Inner projections for two particles on a sphere, with softened dipolar repulsion

Two spin-½ fermions on the surface of a sphere in ℝ³ have H = −½(∇₁² + ∇₂²) + V, with V = 5/(1 + r³) along the chord r, for unit radius. E is the lowest level of symmetry ¹S, whose states are functions of r alone.

Bounds are rounded outwards (lower ones down, upper ones up). Gaps come from the printed numbers.

Write the state as f(r) times the free state with orbital momenta 0 and 0. On f, H = K + V, and means ⟨…⟩ have the weight r on [0, 2]. Here Krᵏ = ¼k(k + 2) rᵏ − k² rᵏ⁻², so Kr² = −4 + 2r² and Kr³ = −9r + (15/4)r³. Its levels are 0, 2, 6, … ⟨Krᵏ⟩ = 0 and ⟨r⟩ = 4/3 give ⟨r²⟩ = 2, ⟨r³⟩ = 16/5, ⟨r⁴⟩ = 16/3, ⟨r⁵⟩ = 64/7, ⟨r⁶⟩ = 16, ⟨r⁷⟩ = 256/9, ⟨r⁸⟩ = 256/5 and ⟨r⁹⟩ = 1024/11.

Schwarz's inequality gives V ≥ |g⟩⟨g|/⟨g²/V⟩ for any g. Choosing g = (K − ε)f makes this weaker repulsion solvable: it lifts as many of K's levels above ε as the quadratic form G = ⟨fg⟩ + ⟨g²/V⟩ has negative directions. Try f = 1, with Kf = 0 and 1/V = (1 + r³)/5:
⟨(1 + r³)f²⟩ = ⟨1 + r³⟩ = 1 + 16/5 = 21/5.
So G = (21/25)ε² − ε, negative from 0 to 1.190. Hence E ≥ 1.190.

At ε = 1.339, one level must be lifted:
f = 1 + 1.2r² − 0.028r³
g = −6.139 + 0.252r + 0.7932r² − 0.067508r³
⟨fg⟩ ≈ ⟨−6.139 + 0.252r − 6.5736r² + 0.406784r³ + 0.944784r⁴ − 0.103219r⁵ + 0.00189022r⁶⟩ ≈ −13.5231
⟨g²/V⟩ ≈ ⟨7.53746 − 0.618811r − 1.93508r² + 7.78319r³ − 0.499783r⁴ − 1.9565r⁵ + 0.246639r⁶ + 0.119028r⁷ − 0.0214189r⁸ + 0.000911466r⁹⟩ ≈ 13.5150.
G ≈ −0.0081 < 0, so E ≥ 1.339. Bazley's projection on 1, 2, 4, 8 and 16 of K's eigenfunctions gives 1.190, 1.33950, 1.34017, 1.34049486 and 1.340495109.

Building f from the first n of 1, r², r³, …, with Rayleigh–Ritz in the same, encloses E. Gaps are relative to V's shift of this level, about 1.34.
n | lower | upper | gap | time
2 | 1.3395 | 1.3407 | 0.090% | 10 ms
3 | 1.3396 | 1.3407 | 0.082% | 10 ms
4 | 1.340429 | 1.340501 | 0.0054% | 10 ms
6 | 1.3404882 | 1.3404955 | 0.00054% | 20 ms
8 | 1.34049498 | 1.34049512 | 1.0×10⁻⁵% | 40 ms
12 | 1.34049510985 | 1.34049510993 | 6.0×10⁻⁹% | 80 ms
So 1.34049510985 ≤ E ≤ 1.34049510993.